Lowest energy at 3/2 flux quanta per cell in a rectangular lattice with plane group p2mm

A spinless charge in the infinite plane has H = (−i∇ − A)² + V, with

V = −0.4 C₁ + 0.4 C₂
C₁ = cos x
C₂ = cos 2x cos y

The coordinates are the phases bᵢ·r of the cell's reciprocal basis, so ∇² = ∂x² + 1.5∂y², with energies in units of ħ²b₁²/2m. Reciprocal vectors G = (h, j) have integer entries, and |G|² = h² + 1.5j². Lengths are in units of 1/b₁. The field B = curl A is uniform, and B times the cell's area is 2π × 3/2. Bound the bottom E₀ of the spectrum.

Bounds are rounded outwards (lower ones down, upper ones up) unless marked ≈, and the factors exp(−X/2) and √(1 − exp(−X)) below are rounded up. Percentages come from the printed numbers.

The cell's area is 4π²/√1.5, so B ≈ 0.292386, and without V the Landau levels are (2n + 1)B. Term by term, V ≥ v = −(0.4×1 + 0.4×1) = −0.8. Hence E₀ ≥ B + v ≥ −0.508. By the diamagnetic inequality, E₀ is also at least its value with no field, which plane waves put above −0.083. To mix the two, let K = (−i∇ − A)² ≥ B and write H = 0.6K + (0.4K + V). The bracket is at least the bottom of −0.4∇² + V, which plane waves put above −0.174. So E₀ ≥ 0.6B − 0.174 ≥ 0.001, better than either.

Let P project on the lowest Landau level. It turns a wave exp(iG·r) into exp(−X/2) times a unitary, with X = |G|²/2B. These are the waves of V and V²:

wave | G² | sum of coefficients' sizes ≤ | X | exp(−X/2) ≤
C₁ | 1 | 1 | 1.71 | 0.426
C₂ | 5.5 | 1 | 9.41 | 0.010
C₃ = cos x cos y | 2.5 | 1 | 4.28 | 0.118
C₄ = cos 2x | 4 | 1 | 6.84 | 0.033
C₅ = cos 2y | 6 | 1 | 10.3 | 0.006
C₆ = cos 3x cos y | 10.5 | 1 | 18.0 | 0.001
C₇ = cos 4x | 16 | 1 | 27.4 | 0.001
C₈ = cos 4x cos 2y | 22 | 1 | 37.6 | 0.001

So ‖PVP‖ ≤ 0.4×0.426 + 0.4×0.01 = 0.1744. Each wave leaks out of the level with amplitude √(1 − exp(−X)), so the squared coupling to higher levels is at most (0.4×0.906 + 0.4×1)² ≤ 0.582. It's also at most ‖PV²P‖, and
V² = 0.12 − 0.16 C₃ + 0.08 C₄ + 0.04 C₅ − 0.16 C₆ + 0.04 C₇ + 0.04 C₈
makes that at most 0.12 + 0.16×0.118 + 0.08×0.033 + 0.04×0.006 + 0.16×0.001 + 0.04×0.001 + 0.04×0.001 ≤ 0.142. The two blocks of H are at least B − 0.1744 ≥ 0.1179 and 3B + v ≥ 0.0771. The 2×2 matrix with that diagonal and squared coupling 0.142 gives E₀ ≥ −0.280, which is no improvement. From above, the level's Gaussian state damps each wave by exp(−X). Centred at (0, 1)π, where C₁ ≈ 1.00 and C₂ ≈ −1.00, it gives E₀ ≤ 0.221.

The unitaries for (1, 0) and (0, 1) commute up to exp(±2πi × 2/3), so they reduce to 3×3 clock and shift matrices, times phases exp(iθ₁) and exp(iθ₂). Now let P keep N levels. At each θ, Ritz's method gives an upper bound. Any E < (2N + 1)B + v is a lower one if no eigenvalue falls below it on subtracting [PV²P − (PVP)²]/[(2N + 1)B + v − E] (Schur). The best state's energy is stationary in θ, so a grid of half-spacing δ misses it by at most ½Σ|V(G)|(|h| + |j|)²δ² ≈ 2.00δ², an allowance that the lower bounds include.

N | (2N + 1)B + v | E₀ ≥ | E₀ ≤ | width/(B − E₀) | allowance for θ | time
1 | 0.08 | −0.219 | 0.123 | 162% | 0.0068 | 0.4 s
2 | 0.66 | −0.018 | 0.123 | 67% | 0.00075 | 1.3 s
4 | 1.83 | 0.062 | 0.095 | 16% | 0.00075 | 1.5 s
8 | 4.17 | 0.0772 | 0.0852 | 3.8% | 0.00075 | 1.9 s
20 | 11.19 | 0.07990 | 0.08069 | 0.37% | 0.00075 | 5.2 s

So 0.07990 ≤ E₀ ≤ 0.08069, and the lattice lowers the energy by between 0.21169 and 0.21249. The table's percentages take B − E₀ as 0.21169. The lowest level's upper bound alone finds 80% of the proved 0.21169. At other fields:

flux quanta | B | E₀ | B − E₀
0 | 0 | [−0.083, −0.082] | [0.082, 0.083]
1 | 0.1949 | [0.014, 0.022] | [0.172, 0.181]
3/2 | 0.292386 | [0.07990, 0.08069] | [0.21169, 0.21249]
4 | 0.7797 | [0.472, 0.473] | [0.306, 0.308]